11 repelling beads joined by 10 springs into a tree

Classical beads a to k move in a plane. Each of the springs ab, bc, cd, cj, de, dg, dh, di, ef, jk has the energy r²/2, and each of the 55 pairs of beads adds −ln r, r being their distance. Springs can cross. Enclose the lowest energy E₀.

Bounds are rounded outwards (lower ones down, upper ones up), the best c down, and energies in other dimensions up. Unless stated otherwise, gaps come from the printed bounds.

For any w > 0, −ln r ≥ m(w) − wr²/2 with m = (1 + ln w)/2, and equality at w = 1/r². Giving each pair a weight w leaves Σ m(w) plus a quadratic form in the positions, with the matrix Ω = L − L(w), where L is the springs' graph Laplacian and L(w) that of the weights. So Ω ⪰ 0 proves E₀ ≥ Σ m(w).

Equal weights. The degrees are 1, 2, 3, 5, 2, 1, 1, 1, 1, 2, 1, and det(λ − L) = λ(λ − 1)²(λ² − 3λ + 1)(λ⁶ − 15λ⁵ + 81λ⁴ − 196λ³ + 213λ² − 89λ + 11). Its lowest nonzero root, 0.2118, must cover the eigenvalue 11w of L(w), so w = 0.01925 (rounded down) and E₀ ≥ −81.14.

Paths. There are 10, 16, 16, 11, 2 pairs at graph distances D = 1, 2, 3, 4, 5. Try w = c/D². By Cauchy–Schwarz a pair's r² is at most D times the sum of r² along a shortest path, so it loads each spring there by c/D, shared equally among such paths. The loads, divided by c, are
cd: 1 + 6/2 + 11/3 + 10/4 + 2/5 = 10.5667
de: 1 + 5/2 + 6/3 + 4/4 + 2/5 = 6.9
bc cj: 1 + 3/2 + 7/3 + 6/4 + 1/5 = 6.5333
dg dh di: 1 + 4/2 + 3/3 + 2/4 = 4.5
ef: 1 + 1/2 + 4/3 + 2/4 + 2/5 = 3.7333
ab jk: 1 + 1/2 + 2/3 + 5/4 + 1/5 = 3.6167
Loads up to 1 keep Ω ⪰ 0, so c ≈ 0.09464. The unrounded c gives m ≈ −0.6789, −1.3720, −1.7775, −2.0651, −2.2883 and E₀ ≥ −84.48. Testing Ω directly allows c = 0.1627, for −69.58.

Free weights. E is convex in the Gram matrix of the beads, so its minimum in 10 dimensions is easy to find, and its unrounded distances give the best w, here rounded down.
pairs | D | r | w | m | r in 2D
ab jk | 1 | 1.724 | 0.336 | −0.0453 | 1.72–1.73
bc cj | 1 | 2.539 | 0.155 | −0.4322 | 2.54–2.55
cd | 1 | 3.927 | 0.0648 | −0.8682 | 3.98
de | 1 | 2.925 | 0.116 | −0.5771 | 3.01
dg dh di | 1 | 1.724 | 0.336 | −0.0453 | 1.55–1.72
ef | 1 | 1.806 | 0.306 | −0.0921 | 1.82
ac ck | 2 | 4.263 | 0.055 | −0.9502 | 4.26–4.28
bd dj | 2 | 6.048 | 0.0273 | −1.3004 | 6.11–6.12
bj | 2 | 3.431 | 0.0849 | −0.7331 | 3.39
ce | 2 | 6.689 | 0.0223 | −1.4016 | 6.91
cg ch ci | 2 | 4.715 | 0.0449 | −1.0517 | 4.04–5.45
df | 2 | 4.730 | 0.0447 | −1.0539 | 4.83
eg eh ei | 2 | 3.198 | 0.0977 | −0.6629 | 2.46–3.99
gh gi hi | 2 | 2.724 | 0.134 | −0.5050 | 1.71–3.14
ad dk | 3 | 7.647 | 0.0171 | −1.5343 | 7.71–7.72
aj bk | 3 | 4.750 | 0.0443 | −1.0584 | 4.70–4.71
be ej | 3 | 8.707 | 0.0131 | −1.6676 | 8.78–9.13
bg bh bi gj hj ij | 3 | 6.723 | 0.0221 | −1.4061 | 5.62–7.74
cf | 3 | 8.458 | 0.0139 | −1.6379 | 8.71
fg fh fi | 3 | 4.814 | 0.0431 | −1.0721 | 4.07–5.72
ae ek | 4 | 10.226 | 0.00956 | −1.8251 | 10.23–10.73
ag ah ai gk hk ik | 4 | 8.267 | 0.0146 | −1.6134 | 7.04–9.38
ak | 4 | 5.710 | 0.0306 | −1.2434 | 5.65
bf fj | 4 | 10.432 | 0.00918 | −1.8454 | 10.49–10.95
af fk | 5 | 11.911 | 0.00704 | −1.9781 | 11.88–12.54
Ω has the diagonal 0.457, 1.264, 2.344, 3.678, 1.217, 0.474, 0.137, 0.137, 0.137, 1.264, 0.457, and exact elimination finds only the positive pivots 0.457, 0.298, 0.376, 1.95, 0.945, 0.0009, 0.002, 0.002, 0.001, 0.005. So E₀ ≥ −61.01. Weights of 14 digits (<0.01 s) give −60.96, and with the best of 150 descents in 2D,
−60.96 ≤ E₀ ≤ −60.37.

Relative to the spring energy, which the virial theorem fixes at 27.5, the gap is 76% with equal weights, 88% with paths, 33% with the best c and 2.1% with free weights. The relaxed optimum spans 5 dimensions (numerically), with Σx² = 170, 22.2, 4.71, 3.71, 3.71 along its principal axes. The trial has Σx² = 179, 29.5. Of the gap, from unrounded values, 0.1% is the quadratic form Ω, and the tangents lose 99.9%, led by the rows of gh (31.7%), eg (22.0%) and bg (12.1%). The best energies found in 1D (−54.64) and in 3D (−60.90) obey the same bound.